Certifying the spin gap of a C₉H₉ cation with one triangle in the Hubbard model

The neutral parent is C₉H₉, with the SMILES [CH2]C1=C(C=C)C1=CC=C. Its nine carbons, numbered in that order, have one π orbital each, and the nine bonds are 1–2–3–4–5, 6–7–8–9, 2–6 and 3–6. The Hamiltonian is H = −t Σ hᵢⱼ + U Σ nᵢ↑nᵢ↓, where hᵢⱼ = Σσ (c†ᵢσ cⱼσ + h.c.) hops along a bond. Here t = 1 and U = 3, so energies are in units of t.

For eight π electrons in this finite lattice model, E(S) is the lowest energy with total spin S. Which spin lies lowest, and by how much?

Bounds are rounded outwards (lower ones down, upper ones up). Gaps and percentages come from the rounded numbers.

The Hückel levels are −2.466, −1.469, −1.093, −0.463, 0, 0.707, 1.213, 1.719 and 1.852, so eight free electrons close a shell below a gap of 0.463. Atom by atom, the frontier orbitals are (0.60, 0.28, −0.09, 0.06, 0.12, −0.38, −0.36, 0.21, 0.46) at −0.463 and (0.45, 0, −0.45, 0, 0.45, 0, 0.45, 0, −0.45) at 0. The table has the first four of the five possible spins.

S | multiplets | free electrons | E(S) ≤ (Lanczos vector)
0 | 5,292 | −10.98 | −7.131
1 | 7,560 | −10.52 | −6.987
2 | 2,700 | −8.72 | −5.999
3 | 315 | −6.04 | −4.542

The trial states suggest Δ = E(1) − E(0) ≈ 0.144, but a positive lower bound on Δ needs a lower bound on E(1) above −7.131. We minimize ⟨H⟩ over moments for which ⟨A†B⟩ is a positive semidefinite matrix, and verify the dual solution in interval arithmetic. The sector enters as ⟨A†Z⟩ = 0 for Z = Σnᵢ − 8 and the total Sᶻ − S and S⁺, which annihilate a multiplet's top state. Rung 0 draws A and B from 1, cᵢσ, nᵢ, nᵢ↑nᵢ↓, cᵢ↑cᵢ↓ and the spins Sᵢ, and each later rung adds a family, all together with adjoints, spin-rotated images and i ↔ j.

rung | added | moments | seconds | E(0) ≥ | E(1) ≥ | Δ ≥ | Δ ≤
0 | – | 270 and 495 | 0.4 | −10.981 | −10.518 | −3.387 | 3.994
1 | nᵢ↓cᵢ↑ on the 9 atoms | 378 and 711 | 0.6 | −7.831 | −7.549 | −0.418 | 0.844
2 | Sᶻᵢcⱼ↑ + S⁻ᵢcⱼ↓ on the 9 bonds | 756 and 1503 | 3.5 | −7.422 | −7.185 | −0.054 | 0.435
3 | Sᶻᵢcₖ↑ + S⁻ᵢcₖ↓ on the 9 pairs i, k two bonds apart | 1352 and 2851 | 16 | −7.309 | −7.129 | 0.002 | 0.322
4 | nᵢcⱼ↑ on the 9 bonds | 2095 and 4391 | 56 | −7.272 | −7.079 | 0.052 | 0.285

Rung 3 is the first to prove Δ > 0, and the last bracket is 162% as wide as the expected gap. For the other spins, rung 1 without the condition on S⁺ gives E(S) ≥ −6.584 for all S ≥ 2. So the ground state is a singlet, and these bounds put every other spin at least 0.052 higher. The differences of each rung's two lower bounds, 0.282, 0.237, 0.180 and 0.193 from rung 1 on, are only estimates. At rung 2, a rotation-invariant mixture with only ⟨S²⟩ ≥ 2 has 756 moments and gives E(1) ≥ −7.423, a loss of 0.238. Keeping Sᶻ = 1 but dropping the condition on S⁺ gives −7.185, with no loss at these digits.

Some uncertified moments at rung 4, beside the trial states', are:

moment | S = 0, optimum | S = 0, trial | S = 1, optimum | S = 1, trial
⟨Sᶻ₁⟩ | 0.000 | 0.000 | 0.366 | 0.392
⟨Sᶻ₂⟩ | 0.000 | 0.000 | 0.002 | −0.004
⟨Sᶻ₃⟩ | 0.000 | 0.000 | 0.087 | 0.090
⟨Sᶻ₄⟩ | 0.000 | 0.000 | −0.027 | −0.044
⟨Sᶻ₅⟩ | 0.000 | 0.000 | 0.111 | 0.089
⟨Sᶻ₆⟩ | 0.000 | 0.000 | 0.054 | 0.047
⟨Sᶻ₇⟩ | 0.000 | 0.000 | 0.195 | 0.221
⟨Sᶻ₈⟩ | 0.000 | 0.000 | −0.056 | −0.076
⟨h₁₂⟩ | 1.103 | 1.100 | 0.880 | 0.843
⟨h₂₃⟩ | 0.990 | 1.001 | 1.006 | 1.036
⟨h₂₆⟩ | 0.831 | 0.836 | 1.035 | 1.062
⟨h₃₄⟩ | 0.882 | 0.818 | 0.870 | 0.796
⟨h₃₆⟩ | 1.017 | 1.062 | 0.965 | 1.011
⟨h₄₅⟩ | 1.431 | 1.481 | 1.399 | 1.471
⟨h₆₇⟩ | 1.037 | 1.020 | 0.872 | 0.812
⟨h₇₈⟩ | 1.055 | 0.999 | 1.137 | 1.136
electrons per orbital at −1.093 | 1.809 | 1.814 | 1.789 | 1.806
electrons per orbital at −0.463 | 1.516 | 1.571 | 1.023 | 0.990
electrons per orbital at 0.000 | 0.479 | 0.372 | 0.946 | 0.965
electrons per orbital at 0.707 | 0.148 | 0.176 | 0.199 | 0.176

For other values of U the first rungs give these lower bounds on Δ.

U | E(0) ≤ | E(1) ≤ | difference | rung 1 | rung 2
1 | −9.362 | −9.057 | 0.305 | 0.190 | 0.263
2 | −8.097 | −7.891 | 0.206 | −0.138 | 0.084
4 | −6.398 | −6.294 | 0.104 | −0.628 | −0.154
8 | −4.787 | −4.749 | 0.038 | −1.007 | −0.326
16 | −3.701 | −3.689 | 0.012 | −1.138 | −0.384